Is there a complete gap above band 6 of a tetragonal lattice with space group P4/nbm?

An atom in the infinite continuum has H = −∇² + V with

V = cos z − (sin 2x cos y sin z − cos x sin 2y sin z).

The coordinates are the phases bᵢ·r of the cell's reciprocal basis, so ∇² = ∂x² + ∂y² + 0.75∂z², with energies in units of ħ²b₁²/2m. Reciprocal vectors G = (h, j, l) have integer entries, and |G|² = h² + j² + 0.75l². Bound Δ = min E₇(k) − max E₆(k), over the whole Brillouin zone of the primitive cell.

Bounds are rounded outwards (lower ones down, upper ones up), and squared distances are rounded up. Percentages and bounds on Δ come from the printed numbers, unless marked “before rounding” or “by slope”.

Term by term V ≥ −(1×1 + 1×2) = −3, and subdividing the cell proves V ≥ v = −1.84.

Symmetry and time reversal leave 1/16 of the zone, a polyhedron with corners Γ = (0, 0, 0), Z = (0, 0, 1/2), X = (1/2, 0, 0), R = (1/2, 0, 1/2), M = (1/2, 1/2, 0) and A = (1/2, 1/2, 1/2), where |k|² ≤ 11/16. Plane waves up to a cutoff give upper bounds. On the rest H(k) ≥ d(G) = (|G| − |k|max)² − 1.84. If every d exceeds 1.3, subtracting Σ V|G⟩⟨G|V/(d − 1.3) over them (Schur) gives a lower matrix, whose levels below 1.3 are lower bounds at every k. Where a coarse search puts the edges, the two matrices give:

G² up to | waves | least d | E₆ at (1/4, 1/4, 0) | E₇ at (1/2, 0, 1/4)
3 | 29 | (√4 − 0.829)² − 1.84 ≈ −0.5 | ≤ 1.125, no lower bound | ≤ 0.820, no lower bound
5.75 | 81 | (√6.75 − 0.829)² − 1.84 ≈ 1.29 | ≤ 1.083, no lower bound | ≤ 0.780, no lower bound
9.75 | 147 | (√10 − 0.829)² − 1.84 ≈ 3.6 | [1.047, 1.072] | [0.753, 0.774]
14.75 | 277 | (√15.75 − 0.829)² − 1.84 ≈ 8.0 | [1.06377, 1.06455] | [0.76724, 0.76824]
20 | 455 | (√20.75 − 0.829)² − 1.84 ≈ 12.0 | [1.064109, 1.064146] | [0.768105, 0.768127]

With 455 waves, the symmetry points and corners show that Δ ≤ 0.774 − 1.01 = −0.236:

k | levels for V = 0 | lower bands, roughly | E₆ | E₇
Γ | 0, 3/4 (×2), 1 (×4) | −0.48, 0.49, 0.50, 0.50, 0.55 | [0.566, 0.568] | [1.044, 1.045]
Z | 3/16 (×2), 19/16 (×8) | −0.46, 0.41, 0.51, 0.51, 0.51 | [0.562, 0.563] | [1.189, 1.190]
X | 1/4 (×2), 1 (×4), 5/4 (×4) | −0.23, −0.23, 0.73, 0.73, 0.76 | [0.762, 0.763] | [0.804, 0.806]
R | 7/16 (×4), 23/16 (×8) | −0.22, −0.22, 0.65, 0.65, 0.75 | [0.745, 0.746] | [0.773, 0.774]
M | 1/2 (×4), 5/4 (×8) | 0.01, 0.01, 0.03, 0.03, 1.01 | [1.010, 1.011] | [1.050, 1.051]
A | 11/16 (×8) | 0.02, 0.02, 0.04, 0.04, 0.86 | [0.863, 0.864] | [0.899, 0.900]

In between, use that H(k) − |k|² is affine in k. Cut the domain into eight cells and freeze the six lowest states of each centre. Their top Ritz value is at least E₆ and convex in k, so the corners prove E₆ ≤ 1.487:

corners (worst 6 cells) | top Ritz value there
(1/4, 1/4, 1/4), Z, R, A | 1.078, 1.487, 0.772, 0.896
Γ, X, R, (1/4, 1/4, 1/4) | 1.471, 0.888, 0.856, 1.119
Γ, X, (1/4, 1/4, 0), (1/4, 1/4, 1/4) | 1.455, 0.824, 1.106, 1.133
(1/4, 0, 1/4), Z, R, (1/4, 1/4, 1/4) | 1.046, 1.444, 0.796, 1.130
(1/4, 1/4, 0), X, M, (1/4, 1/4, 1/4) | 1.154, 0.840, 1.059, 1.134
Γ, Z, (1/4, 0, 1/4), (1/4, 1/4, 1/4) | 0.678, 0.613, 1.063, 1.151

For E₇, cut the domain afresh, and in each cell add to the lower matrix a large multiple of the projector on the centre's six lowest states. That has rank six, so the least eigenvalue μ is still at most E₇. For any point c, μ − |k − c|² is concave in k, so its least value at the corners bounds the whole cell. With rounded entries this gives E₇ ≥ 0.507:

corners (worst 6 cells) | μ there | c | squared distance to c | least difference
(1/4, 1/4, 1/4), Z, R, (1/4, 1/4, 1/2) | 1.004, 0.526, 0.644, 0.969 | (0.13, 0, 0.5) | 0.124, 0.017, 0.137, 0.077 | 0.507
Γ, X, (1/4, 0, 1/4), (1/4, 1/4, 1/4) | 0.512, 0.750, 0.992, 1.021 | (0.01, 0, 0) | 0.001, 0.241, 0.105, 0.167 | 0.509
Γ, X, M, (1/4, 1/4, 1/4) | 0.514, 0.748, 1.008, 1.011 | (0.02, 0, 0) | 0.001, 0.231, 0.481, 0.163 | 0.513
Γ, Z, R, (1/4, 1/4, 1/4) | 0.907, 1.170, 0.618, 0.633 | (0.39, 0.11, 0.39) | 0.279, 0.174, 0.034, 0.054 | 0.579
(1/4, 0, 1/4), X, R, (1/4, 1/4, 1/4) | 1.001, 0.750, 0.599, 1.031 | (0.5, 0, 0.45) | 0.093, 0.152, 0.002, 0.155 | 0.597
(1/4, 1/4, 1/4), X, M, A | 1.054, 0.747, 1.010, 0.812 | (0.5, 0.21, 0.21) | 0.066, 0.078, 0.118, 0.148 | 0.664

Conversely, E₆ ≥ 1.099 at (17/64, 17/64, 0) and E₇ ≤ 0.754 at (31/64, 0, 7/32), both found by the bisection below, so Δ ≤ −0.345. The slack is the distance to that, as a share of its size. Now bisect the worst cell repeatedly, each half keeping its parent's bound if that is better. Here the corner values and distances aren't rounded. For comparison, the last column uses only that √(E + 1.84) has slope at most 1 in k, with at least as many cells.

cells | max E₆ ≤ | min E₇ ≥ | Δ ≥ | slack | time | Δ ≥, by slope
3 + 3 | 1.955 | 0.438 | −1.517 | 340% | 0.5 s | −3.113
8 + 8 | 1.487 | 0.509 | −0.978 | 183% | 1.8 s | −2.321
40 + 40 | 1.145 | 0.668 | −0.477 | 38% | 9.8 s | −1.332
200 + 200 | 1.102 | 0.714 | −0.388 | 12% | 44 s | −0.768
800 + 800 | 1.101 | 0.741 | −0.360 | 4.3% | 170 s | −0.521

So −0.360 ≤ Δ ≤ −0.345, and the bands overlap. Before rounding, the cutoff's uncertainty in the two levels behind the upper bound makes up under 1% of this interval. Discarding the cells whose bounds rule them out puts the maximum within 0.26 of (17/64, 17/64, 0), up to symmetry. The symmetry points and corners alone overestimate Δ by at least 0.773 − 1.011 + 0.345 = 0.107.

The same proof at other depths gives:

V scaled by | max E₆ | min E₇ | Δ
0.5 | [1.224, 1.279] | [0.857, 0.859] | [−0.422, −0.365]
1 | [1.099, 1.101] | [0.741, 0.754] | [−0.360, −0.345]
1.5 | [0.762, 0.772] | [0.413, 0.451] | [−0.359, −0.311]
2 | [0.366, 0.390] | [0.047, 0.071] | [−0.343, −0.295]